Frustrating spins 3/2 on a pentagonal bipyramid

All 7 sites have spin s = 3/2. H = Σ J Sᵢ·Sⱼ over 15 bonds:
J = 2 on 1–5, 1–6, 2–3, 2–7, 3–4, 4–5
J = 1 on 1–7, 2–6, 4–6, 4–7
J = x on 1–2, 3–6, 3–7, 5–6, 5–7
As x rises from 0, bound the first point x* at which the ground state's total spin changes.

Bounds are rounded outwards (lower ones down, upper ones up), and the intercepts and slopes of the states' lines are rounded up. Percentages come from the printed bounds.

Write H = A + xB. For x ≤ 0, Lieb–Mattis applies to the sublattices {1,2,4} and {3,5,6,7}, of spins 3×3/2 = 9/2 and 4×3/2 = 6, so S = 3/2. Let E be the lowest energy with S = 3/2, and F that of the other 10 sectors. Certified diagonalization (0.1 s) gives, at x = 0:
S | multiplets | energy ≥ | slope ⟨B⟩ ≤
1/2 | 210 | −38.188 | 7.267
3/2 | 364 | −43.262 | 10.681
5/2 | 426 | −39.832 | 10.745
7/2 | 400 | −35.045 | 10.822
9/2 | 315 | −28.909 | 10.904
The 6 sectors left out have energy ≥ −21.431.

Split B into solvable pieces, with S(…) summing spins:
  S(3,5)·S(6,7) ≥ −3×(3 + 1) = −12
  S₁·S₂ ≥ −(3/2)×(3/2 + 1) = −3.75
So B ≥ −12 − 3.75 = −15.75. By Weyl, F ≥ −39.832 − 15.75x while E's state at x = 0 gives E ≤ −43.261 + 10.681x, so x* ≥ 3.429/26.431 ≥ 0.129.

E and F are concave, so they lie above their chords and below their states' lines ⟨A⟩ + x⟨B⟩. The spin holds while one of E's lines is under F's chords, and has changed once one of F's lines is under E's chords. A coarse scan first finds the spin changed at x = 1, so start there.
x = 1: E ≥ −33.092 with line −42.25 + 9.159x, and F ≥ −33.172 (S = 1/2) with line −36.639 + 3.469x.
  −42.25 + 9.159x minus F's chord is −2.418 at 0 and 0.081 at 1, so x* ≥ 1×2.418/2.499 ≥ 0.967.
  −36.639 + 3.469x minus E's chord is 6.623 at 0 and −0.078 at 1, so x* ≤ 1×6.623/6.701 ≤ 0.989.
x = 0.98: E ≥ −33.2759 with line −42.3297 + 9.2387x, and F ≥ −33.242 (S = 1/2) with line −36.7044 + 3.5332x.
  [0, 0.98] is safe: at worst, at 0.98, −33.275 < −33.242.
  −42.3297 + 9.2387x minus F's chord is −0.033774 at 0.98 and 0.081 at 1, so x* ≥ 0.98 + 0.02×0.033774/0.114774 ≥ 0.9858.
  −36.7044 + 3.5332x minus E's chord is 0.034036 at 0.98 and −0.0792 at 1, so x* ≤ 0.98 + 0.02×0.034036/0.113236 ≤ 0.9861.

So 0.9858 ≤ x* ≤ 0.9861. The width is 0.030% of the lower end, and Weyl's bound reached 13% of that end. To first order in x, S = 1/2 would cross at (−38.188 + 43.262)/(10.681 − 7.267) ≈ 1.49. Classical spins start to cant near 0.933. Further diagonalization finds a ground state with S = 1/2 at x = 0.988, 1, 1.5 and 2; S = 3/2 at x = 3, 5 and 10.